Quantum bond vibrations in an acyclic C₉H₁₁⁻ skeleton

In a Su–Schrieffer–Heeger model without Coulomb terms, 10 π electrons in all, each of spin ½, move on 9 carbon atoms, bonded along 1–2–3–4–5–6–7–8, 5–9. The one-electron matrix h has −t on each of the 8 bonds, and each t is the coordinate of its own untruncated oscillator, with the potential (t − 1)²/κ and the quantum ω. In units of an unstrained bond's hopping, κ = 1 and ω = 0.05. Enclose the ground energy E, counted from the free oscillators' zero-point energy.

Bounds are rounded outwards (lower ones down, upper ones up), and both terms of a bond's energy are rounded so as to lower it. The tables' gaps come from the printed numbers.

At t = 1, det(x + h) = x(x⁸ − 8x⁶ + 20x⁴ − 17x² + 3). The occupied Hückel levels are −2.015, −1.548, −1.143, −0.486, 0, which give −10.384. A Lewis structure that doubles 1–2, 3–4, 5–9, 7–8, at t = 2, gives E ≤ −4·3 = −12.

At any geometry the electrons' energy is at least −tr|X| + μ, with X = h − μ, and tr|X| ≤ tr(A + XA⁻¹X)/2 for every matrix A > 0. That is quadratic in the t's, so H lies above a set of softened harmonic oscillators. For μ = 0 and a diagonal A, each atom adds −A/2. A bond gains −ct², with c the mean of 1/A on its two atoms, and its ground energy is −c/(1 − κc) + (ω/2)(√(1 − κc) − 1).
A = 2.3, as in McClelland's bound, gives E ≥ −9·1.15 − 8(0.7693 + 0.0063) = −16.5548. Better, take A = 1.9 on the three atoms with one bond, 2.4 on the five atoms with two bonds and 2.9 on the one atom with three bonds:
two bonds of type 1–2: c = 215/456, 1 − κc = 241/456, energy −0.8922 − 0.0069
one bond of type 1–3: c = 240/551, 1 − κc = 311/551, energy −0.7718 − 0.0063
three bonds of type 2–2: c = 5/12, 1 − κc = 7/12, energy −0.7143 − 0.006
two bonds of type 2–3: c = 265/696, 1 − κc = 431/696, energy −0.6149 − 0.0054
So E ≥ −(3·1.9 + 5·2.4 + 1·2.9)/2 − 2·0.8991 − 1·0.7781 − 3·0.7203 − 2·0.6203 = −16.2778.

From above, relaxing the bonds to t = 1 + κp, with p the bond order, moves the levels to −3.18, −2.59, −1.98, −1.14, 0, at an elastic cost of 3.734. From the unrounded levels, that determinant gives E ≤ −14.041, and mixing in states with one phonon and one electron–hole pair gives E ≤ −14.057 (30 ms). The unrounded levels' HOMO–LUMO gap goes from 0.486 to 1.136. The tables give upper minus lower bound relative to the upper bound's gain over Hückel, here 3.673. The choice A = |X|, with μ at the Fermi level, makes the inequality exact at one geometry. At the relaxed one its diagonal is 1.82, 2.28, 2.16, 2.11, 2.58, 1.87, 2.34, 1.65, 1.55. The first two rows are worked above, and the last bound is a separate certificate with a full matrix A.
A | E ≥ | gap
a number | −16.5548 | 68%
by number of bonds | −16.2778 | 60%
|X| with every t ≈ 1.64 | no bound: the oscillators are unstable | undefined
|X| at the relaxed geometry | no bound: the oscillators are unstable | undefined
optimized (70 ms) | −14.137 | 2.2%

The optimized A leaves frequencies of 0.25, 0.33, 0.38, 0.50, 0.60, 0.73, 0.75, 0.78 times ω. Against the determinant it loses 0.096, 3.1% of that in the potential's minimum and 96.9% in zero-point energy, while the phonon admixture gains 0.016. Uncertified:
bonds | Hückel p | relaxed t | mean t in the lower bound
1–2 | 0.88 | 1.94 | 1.92
2–3 | 0.48 | 1.34 | 1.36
3–4 | 0.81 | 1.89 | 1.87
4–5 | 0.43 | 1.32 | 1.33
5–6 | 0.52 | 1.51 | 1.51
5–9 | 0.71 | 1.78 | 1.76
6–7 | 0.59 | 1.55 | 1.55
7–8 | 0.78 | 1.81 | 1.81

one change | range of relaxed t | E ≥, relaxed A | E ≥, optimized A | E ≤ | gap
ω = 0.03 | as above | unstable | −14.099 | −14.050 | 1.3%
ω = 0.3 | as above | unstable | −14.559 | −14.127 | 12%
ω = 0.5 | as above | unstable | −14.863 | −14.175 | 18%
ω = 1 | as above | unstable | −15.554 | −14.272 | 33%
κ = 0.1 | 1.04 to 1.09 | −10.755 | −10.755 | −10.744 | 3.1%
κ = 0.2 | 1.08 to 1.18 | −11.127 | −11.127 | −11.106 | 2.9%
κ = 0.3 | 1.12 to 1.27 | −11.499 | −11.499 | −11.469 | 2.8%
κ = 1.2 | 1.36 to 2.13 | unstable | −14.902 | −14.808 | 2.1%
κ = 1.5 | 1.42 to 2.43 | unstable | −16.067 | −15.942 | 2.2%